The one-dimensional soft-Coulomb model of [Be–H]²⁺

Three electrons on a continuous line repel by w(r) = 1/√(r² + 2.25), in atomic units. Fixed nuclei of charges 4 and 1 at x = −1 and 1 attract each with v(x) = −4/√((x + 1)² + 2.25) − 1/√((x − 1)² + 2.25). E is the lowest doublet, and E′ the lowest quartet. Nuclear repulsion is not included.

Bounds, including those on v and orbital energies, are rounded outwards (lower ones down, upper ones up). Gaps come from the printed numbers.

Cutting the line at ±12 with Neumann conditions can only lower E, and v ≥ −0.437 outside. With one, two or three electrons out there, their repulsion dropped and the rest bounded as below, the energy is at least −4.745 − 0.437 = −5.182, −2.648 − 2 × 0.437 = −3.522 or −3 × 0.437 = −1.311. So a lower bound for |x| < 12 holds on the whole line, up to −5.182.

At the nuclei, v(−1) = −8/3 − 1/√6.25 = −3.067 and v(1) = −4/√6.25 − 2/3 = −2.267. Inside the cuts, orbitals 1 to 6 have energies of at least −2.648, −1.955, −1.464, −1.105, −0.855, −0.677. Dropping w gives E ≥ −2 × 2.648 − 1.955 = −7.251.

A preliminary trial state gives E ≤ −5.84. Bazley's inequality w ≥ P[P(w + c)⁻¹P]⁻¹P − c holds for any projection P and shift c > 0. If P keeps the orbital products with energy under the cutoff −5.84 + 3c, all others stay at or above −5.84, and a finite matrix gives the bound. Projected singly, the pairs in the orbitals (1,1,2), even or odd under exchange, would trade means for harmonic means:
pair | number | ⟨w⟩ | 1/⟨1/(w + 0.02)⟩ − 0.02
(1,1) even | 1 | 0.560 | 0.537
(1,2) odd | 1.5 | 0.475 − 0.059 ≈ 0.416 | 0.390
(1,2) even | 0.5 | 0.475 + 0.059 ≈ 0.534 | 0.503
First order is about −7.251 + 0.560 + 1.5 × 0.416 + 0.5 × 0.534 ≈ −5.800. The cutoff −5.78 keeps nine doublets and gives −5.857. The best trial state's main configurations in the first eight orbitals have these uncertified weights.
orbitals | energy | in that matrix's lowest state | in the best trial state
(1,1,2) | −2 × 2.648 − 1.955 = −7.251 | 0.9531 | 0.9464
(1,1,4) | −2 × 2.648 − 1.105 = −6.401 | 0.0248 | 0.0277
(1,2,3) | −2.648 − 1.955 − 1.464 = −6.067 | 0.0161 | 0.0189
(1,1,3) | −2 × 2.648 − 1.464 = −6.760 | 0.0054 | 0.0054
(1,1,6) | −2 × 2.648 − 0.677 = −5.973 | 0.0004 | 0.0006
(1,2,5) | −2.648 − 1.955 − 0.855 = −5.458 | left out | 0.0003
all others | – | 0.0002 | 0.0007

Rayleigh–Ritz with walls at ±12 gives upper bounds, and gaps are relative to w's effect, 1.41.
c | cutoff | Neumann states | lower | upper | gap | time
0.02 | −5.78 | 9 | −5.857 | −5.843 | 0.99% | 30 ms
0.2 | −5.24 | 22 | −5.8512 | −5.8448 | 0.45% | 30 ms
0.5 | −4.34 | 68 | −5.8469 | −5.8454 | 0.11% | 50 ms
1 | −2.84 | 299 | −5.84591 | −5.84568 | 0.016% | 90 ms
1.5 | −1.34 | 851 | −5.845778 | −5.845723 | 0.0039% | 0.40 s
So −5.845778 ≤ E ≤ −5.845723. Removing electrons in turn (the least spin is lowest, by Lieb–Mattis) leaves [Be–H]³⁺ in [−4.74411, −4.74410], costing 1.101613 to 1.101678, then [Be–H]⁴⁺ in [−2.64794, −2.64793], costing 2.09616 to 2.09618.

The same method encloses the other state.
state | bound without w (inside the cuts) | main orbitals and weight | lower | upper | minus E
lowest quartet | −6.067 | (1,2,3), 93% | −4.993566 | −4.993544 | [0.852157, 0.852234]

Moving the two nuclei gives:
distance | nuclear repulsion | that plus E | E′ − E
1 | 4w(1) = 2.2188 | [−3.86092, −3.86064] | [0.97045, 0.97081]
1.5 | 4w(1.5) = 1.8856 | [−4.08583, −4.08558] | [0.91399, 0.91432]
2 | 4w(2) = 1.6000 | [−4.245778, −4.245723] | [0.852157, 0.852234]
2.5 | 4w(2.5) = 1.3720 | [−4.34579, −4.34558] | [0.79443, 0.79471]
3.5 | 4w(3.5) = 1.0505 | [−4.43534, −4.43514] | [0.70911, 0.70954]
The total falls at each step outwards.